Weighted cluster bounds for the Hubbard model on a two-dimensional net with triangles, 8-rings and four sites per cell at n = 1

Spin-½ electrons move on an infinite two-dimensional lattice with sites A, B, C and D in each cell. Each cell's bonds, with the far end's cell offset in brackets, are of three types:
  α: A–B, A–C, B–D, C–D
  β: A–D
  γ: A–A(0,1), D–D(1,1)
Coordination numbers are 5 for A and D, and 2 for B and C.

  H = −Σ_bonds t T_ij + Σ_sites U d_i,

with T_ij = Σ_σ (c†_iσ c_jσ + h.c.), n_i = n_i↑ + n_i↓ and d_i = n_i↑ n_i↓. Here t = 1 and U = 10. There is n = 1 electron per site, and e is the ground-state energy per site. How well do clusters of 2 to 8 sites, and stars, bound e from below?

Bounds are rounded outwards (lower ones down, upper ones up), and levels are rounded down unless marked “about”. Unless stated otherwise, gaps and percentages come from the printed numbers.

Single bonds. Sharing each site's terms equally among its bonds writes H − μ Σ n_i, with μ = 5, as a sum of two-site operators h.
  α, 4 per cell (1 = A, 2 = B): h = −T_12 + 2 d_1 + 5 d_2 − n_1 − 2.5 n_2. With N = 0 to 4 electrons the lowest levels are 0, −3, −1.75 − 0.25√113 ≥ −4.4076, −3 and 0.
  β, 1 per cell (1 = A, 2 = D): h = −T_12 + 2(d_1 + d_2) − (n_1 + n_2). The levels are 0, −2, −1 − √5 ≥ −3.2361, −2 and 0.
  γ, 2 per cell (1 = A, 2 = A): the same h as β.
A cell has ⟨Σ n_i⟩ = 4, so e ≥ [4 × (−4.4076) − 3.2361 + 2 × (−3.2361) + 5 × 4]/4 ≥ −1.8347.

Stars. Give each site its own terms, with μ = 5, and half of each of its bonds. Its neighbours then enter through a single orbital 2, with hopping ½√(Σt²).
  A and D: Σt² = 5 × 1², so h = −√1.25 T_12 + 10 d_1 − 5 n_1, with lowest levels 0, −2.5 − 0.5√30 ≥ −5.2387, −2.5 − 1.5√5 ≥ −5.8542, −2.5 − 0.5√30 ≥ −5.2387 and 0 for N = 0 to 4.
  B and C: Σt² = 2 × 1², so h = −√0.5 T_12 + 10 d_1 − 5 n_1, with lowest levels 0, −2.5 − 1.5√3 ≥ −5.0981, −2.5 − 0.5√33 ≥ −5.3723, −2.5 − 1.5√3 ≥ −5.0981 and 0 for N = 0 to 4.
So e ≥ [2 × (−5.8542) + 2 × (−5.3723) + 5 × 4]/4 ≥ −0.6133.

Upper bounds come from trial states. Uncorrelated sites, filled at random so as to minimize just the on-site terms, have energy 0. A Hartree–Fock state in a doubled cell (local spins up to 0.48, hardly any net spin) gives e ≤ −0.2945. Separate strips holding 13/14 of the bonds, in matrix-product states of bond dimension 120, give e ≤ −0.3310. A gap is the distance from a lower bound to −0.3310, relative to the energy 0.3310 gained over the uncorrelated sites.

Anderson's clusters. Averaging a ground state over the lattice's symmetries keeps its energy and gives equivalent terms equal means. The equivalent sites are A ~ D and B ~ C. So if a cluster operator h has the same total coefficient, for each type of term, as one cell of H − μ Σ n_i, then 4e − 4μ = ⟨h⟩, which is at least the lowest level λ of h over all sectors of particle number and Sᶻ. Each bound has its own best μ, and a cluster's means refer to a mixture of the lowest states of h with the right density. Several clusters (I, II, …) may share h, and then their λ add. In equal sharing, each of them counts once for every symmetric copy that it has per cell. The table gives the lower bound on e when each total is shared equally, and when the shares are optimized. Sites are named by position, so B10 is site B of cell (1,0).
row | sites | shape | bonds | largest sector | equal weights | optimized | gap | seconds
(a) | A00 B00 D00; A00 D00 A01 | triangle; path | 2α 1β; 1β 1γ | 9 | −1.0945 | −0.9495 | 187% | 0.2
(b) | A00 B00 D00; A00 B00 A01 | triangle; path | 2α 1β; 1α 1γ | 9 | −1.0551 | −0.8454 | 155% | 0.1
(c) | A00 B00 D00 A01 | triangle, one dangling site | 2α 1β 1γ | 36 | −0.8653 | −0.6913 | 109% | <0.1
(d) | A00 B00 C00 D00 A01 | two triangles, one dangling site | 4α 1β 1γ | 100 | −0.7330 | −0.5758 | 74% | 0.1
(e) | A00 B00 C00 D00 A01 D01 | two triangles, two dangling sites | 4α 2β 1γ | 400 | −0.8351 | −0.5744 | 74% | 0.5
(f) | A00 A01 B01 C01 D01 A02 | two triangles, two dangling sites | 4α 1β 2γ | 400 | −0.5691 | −0.4245 | 28% | 0.3
(g) | A00 B00 C00 D00 A01 B01 D01 | three triangles | 6α 2β 1γ | 1225 | −0.8123 | −0.5596 | 69% | 1
(h) | A00 A01 B01 C01 D01 A02 D12 | two triangles, three dangling sites | 4α 1β 3γ | 1225 | −0.5419 | −0.4178 | 26% | 2
(i) | A00 B00 C00 D00 A01 B01 C01 D01 | four triangles | 8α 2β 1γ | 4900 | −0.7692 | −0.5370 | 62% | 4
(j) | D00 A10 A11 B11 C11 D11 A12 D22 | two triangles, four dangling sites | 4α 1β 4γ | 4900 | −0.5286 | −0.3955 | 19% | 4
With equal weights (e), (g) and (i) each lose to some smaller cluster. Optimized, (f) with 6 sites beats every equal-weight row. At equal size, optimized (h) beats (g) and (j) beats (i) despite having fewer bonds.

Number the sites as listed, from 1. Row (a) has bonds α 12 23, β 13 in I and β 12, γ 13 in II. Its optimized weights, at μ = 6.14, round to
  h on I = −4(T_12 + T_23)/2 − T_13 + 3.93(d_1 + d_3)/2 + 20 d_2 − 4.53(n_1 + n_3)/2 − 12.28 n_2.
  h on II = −2 T_13 + 8.04 d_1 + 8.03 d_3 − 3.88 n_1 − 3.87 n_3.
With 0, 1, 2, … electrons the lowest levels are about 0.00, −13.09, −18.02, −18.956, −18.924, −18.22, −9.69 on I; 0.00, −5.88, −9.402, −9.402, −9.402, −5.59, 0.57 on II. The proved minima give e ≥ [−18.9562 − 9.4018 + 6.14 × 4]/4 = −0.9495.

Row (e) has bonds α 12 13 24 34, β 14 56, γ 15. Its optimized weights, at μ = 4.44, round to
  h = −3.13(T_12 + T_13)/2 − 0.87(T_24 + T_34)/2 − 0.91 T_14 − 0.09 T_56 − 2 T_15 + 16.78 d_1 + 0.07 d_4 + 3.15 d_5 + 20(d_2 + d_3)/2 − 7.9 n_1 − 0.17 n_4 − 0.81 n_5 − 8.88(n_2 + n_3)/2.
The levels are about 0.00, −9.48, −15.07, −18.80, −19.96, −20.061, −20.058, −20.052, −20.019, −17.36, −12.46, −5.94, 4.48. The proved minimum gives e ≥ [−20.0614 + 4.44 × 4]/4 ≥ −0.5754. A separate certificate, not shown, has less rounded coefficients, and its own minimum over all particle numbers gives −0.5744.

Row (f) has bonds α 23 24 35 45, β 25, γ 12 26. Its optimized weights, at μ = 5.22, round to
  h = −2.96(T_23 + T_24)/2 − 1.04(T_35 + T_45)/2 − T_25 − 2(T_12 + T_26)/2 + 1.53(d_1 + d_6)/2 + 17.58 d_2 + 0.89 d_5 + 20(d_3 + d_4)/2 − 0.49(n_1 + n_6)/2 − 8.98 n_2 − 0.97 n_5 − 10.44(n_3 + n_4)/2.
The levels are about 0.00, −10.24, −16.48, −20.99, −21.89, −22.44, −22.578, −22.579, −22.12, −21.23, −17.08, −11.51, −1.76. The proved minimum gives e ≥ [−22.5789 + 5.22 × 4]/4 ≥ −0.4248. A separate certificate with less rounded coefficients gives −0.4245.

Row (j) has bonds α 34 35 46 56, β 36, γ 16 23 37 68. In its certificate, at μ = 5.47, h is the sum over rows of the coefficient times the average of the operators.
operators | equal share | mean at equal shares (uncertified) | optimized coefficient, rounded
d_i on A and D, total 20:
  d_1, d_2, d_7, d_8 | 2/3 | 0.03 | 0.65
  d_3, d_6 | 1/3 | 0.09 | 19.35
n_i on A and D, total −10.94:
  n_1, n_2, n_7, n_8 | 2/3 | 1.01 | −0.59
  n_3, n_6 | 1/3 | 0.98 | −10.35
The terms that leave no choice add −4(T_34 + T_35 + T_46 + T_56)/4 − T_36 − 2(T_16 + T_23 + T_37 + T_68)/4 + 20(d_4 + d_5)/2 − 10.94(n_4 + n_5)/2.
The levels are about 0.00, −7.89, −14.70, −19.32, −22.64, −22.92, −23.20, −23.33, −23.462, −23.463, −23.463, −23.40, −23.16, −20.12, −15.46, −9.87, −3.76. The proved minimum gives e ≥ [−23.4633 + 5.47 × 4]/4 ≥ −0.3959. A separate certificate with less rounded coefficients gives −0.3955. Equal weights let ⟨d_3⟩ exceed ⟨d_1⟩ by 0.06, and the optimum brings both to about 0.06.

Reweighting (j) gains 0.1331, or 67% of its gap at equal weights. By the unrounded bounds of separate runs, reweighting only d_i gives 16% of that gain and only n_i gives 1%.

The gap 0.0645 of (j) splits among the terms of H by the difference of their uncertified means:
term | coefficient per site | mean in the bound | in the best trial state | part of the gap
T_ij on α bonds | −1 | 0.42488 | 0.46339 | −0.039
T_ij on β bonds | −0.25 | 0.20567 | 0.07006 | 0.034
T_ij on γ bonds | −0.5 | 0.60430 | 0.28901 | 0.158
d_i on A and D | 5 | 0.05521 | 0.03997 | −0.076
d_i on B and C | 5 | 0.02140 | 0.01891 | −0.012

Result: −0.3955 ≤ e ≤ −0.3310, a gap of 19%. The lower bound comes from the separate certificate for row (j). The best mean-field energy found, −0.2945, is too high by 0.0365 to 0.1010.